A two-dimensional donor in a lens-shaped cavity and an electric field

Hard parabolas keep an electron to r + z < 3 and r − z < 4, with H = −½∇² − 1/r + 0.2z, in effective atomic units. Enclose E, the lowest level that is odd in y, in the continuum (y, z) plane.

Bounds are rounded outwards (lower ones down, upper ones up), as are the least and greatest ratios before they are added. Gaps come from the printed numbers.

The cavity runs from z = −2 to 1.5, so the free atom gives E ≥ −2/9 − 0.4.

With ξ = r + z, η = r − z and ψ = y f(ξ)g(η), r(H − ε)ψ/ψ = α(ξ) + β(η) − 1, where
  αf = −ξf″ − 1.5f′ + (0.05ξ² − ½εξ)f,
  βg = −ηg″ − 1.5g′ + (−0.05η² − ½εη)g.
For positive f and g that vanish at the wall, min α + min β ≥ 1 proves E ≥ ε, and max α + max β ≤ 1 proves E ≤ ε, since (H − ε)ψ/ψ then has one sign (Barta). Put ξ = 3t in f and η = 4t in g, with derivatives in t from now on. When a quotient's numerator and denominator are expanded in t^j(1 − t)^(n − j), it is a weighted mean of the ratios of their coefficients.

At ε = 0.35:
  12αf = −4t f″ − 6f′ − (6.3t − 5.4t²)f, and a finite α needs f″(1) = −(3/2)f′(1),
  f = (1 − t)(60 − 27t − 8t² + 9t³ − 2t⁴) = 60 − 87t + 19t² + 17t³ − 11t⁴ + 2t⁵,
  α = (522 − 236t − 77.9t² + 124.6t³ − 99.9t⁴ + 61.2t⁵ − 10.8t⁶)/[12(60 − 27t − 8t² + 9t³ − 2t⁴)],
  with ratios 522/720 ≈ 0.72500, 2896/3996 ≈ 0.72472, 6572.1/9084 ≈ 0.72348, 7893/10884 ≈ 0.72519, 5276.5/7284 ≈ 0.72440, 1875.6/2592 ≈ 0.72361, 283.2/384 ≈ 0.73750.
  βg = −0.25t g″ − 0.375g′ − (0.7t + 0.8t²)g, and a finite β needs g″(1) = −(3/2)g′(1),
  g = (1 − t)(19 + 3t − 9t³ + 3t⁴) = 19 − 16t − 3t² − 9t³ + 12t⁴ − 3t⁵,
  β = (6 − 3.55t + 16.075t² − 23.025t³ + 6.3t⁴ + 5.1t⁵ − 2.4t⁶)/(19 + 3t − 9t³ + 3t⁴),
  with ratios 6/19 ≈ 0.31579, 32.45/117 ≈ 0.27735, 88.325/300 ≈ 0.29442, 125.775/401 ≈ 0.31365, 88.175/291 ≈ 0.30301, 31.175/108 ≈ 0.28866, 4.5/16 ≈ 0.28125.
Since 0.7234 + 0.2773 > 1, E ≥ 0.35.

At ε = 0.39:
  6αf = −2t f″ − 3f′ − (3.51t − 2.7t²)f,
  f = (1 − t)(81 − 34t − 12t² + 11t³ − 2t⁴) = 81 − 115t + 22t² + 23t³ − 13t⁴ + 2t⁵,
  α = (345 − 159.31t − 19.96t² + 60.32t³ − 71.01t⁴ + 36.72t⁵ − 5.4t⁶)/[6(81 − 34t − 12t² + 11t³ − 2t⁴)],
  with ratios 345/486 ≈ 0.70988, 1910.69/2712 ≈ 0.70453, 4358.49/6198 ≈ 0.70321, 5287.38/7458 ≈ 0.70895, 3572.09/5004 ≈ 0.71385, 1269.27/1782 ≈ 0.71227, 186.36/264 ≈ 0.70591.
  βg = −0.25t g″ − 0.375g′ − (0.78t + 0.8t²)g,
  g = (1 − t)(23 + 6t − 3t² − 9t³ + 3t⁴) = 23 − 17t − 9t² − 6t³ + 12t⁴ − 3t⁵,
  β = (6.375 − 0.315t + 10.295t² − 23.085t³ + 9.42t⁴ + 4.86t⁵ − 2.4t⁶)/(23 + 6t − 3t² − 9t³ + 3t⁴),
  with ratios 6.375/23 ≈ 0.27717, 37.935/144 ≈ 0.26344, 104.345/372 ≈ 0.28050, 142.445/499 ≈ 0.28546, 94.41/363 ≈ 0.26008, 32.3/135 ≈ 0.23926, 5.15/20 ≈ 0.25750.
Since 0.7139 + 0.2855 < 1, E ≤ 0.39.

Polynomials fitted to flatten α and β do better, and are checked exactly. Numerical solutions guide the fits and each ε. The ranges are taken at ε ≈ E, and gaps are relative to the rise 0.593 above the free level. Degree 2 gave no enclosure.
degree | range of α | range of β | lower | upper | relative gap | seconds
3 | 0.12 | 0.077 | 0.28 | 0.52 | 0.40 | 0.2
4 | 0.027 | 0.074 | 0.32 | 0.43 | 0.19 | 0.1
6 | 2.3e-4 | 5.3e-4 | 0.37063 | 0.37134 | 0.0012 | 0.1
8 | 2.8e-7 | 8.9e-6 | 0.3709838 | 0.3709924 | 1.5e-5 | 0.2
11 | 3.3e-11 | 3.1e-9 | 0.3709880752 | 0.3709880782 | 5.1e-9 | 0.2
α and β approach the separation constants 0.7156 and 0.2844 (uncertified).

Varying the coefficient of z:
coefficient of z | lower | upper
−0.2 | 0.46719 | 0.46720
0 | 0.42503 | 0.42504
0.2 | 0.37098 | 0.37099
0.4 | 0.30506 | 0.30507
E is concave in that coefficient, so at 0.2 the chords give −0.330 ≤ ⟨z⟩ ≤ −0.270.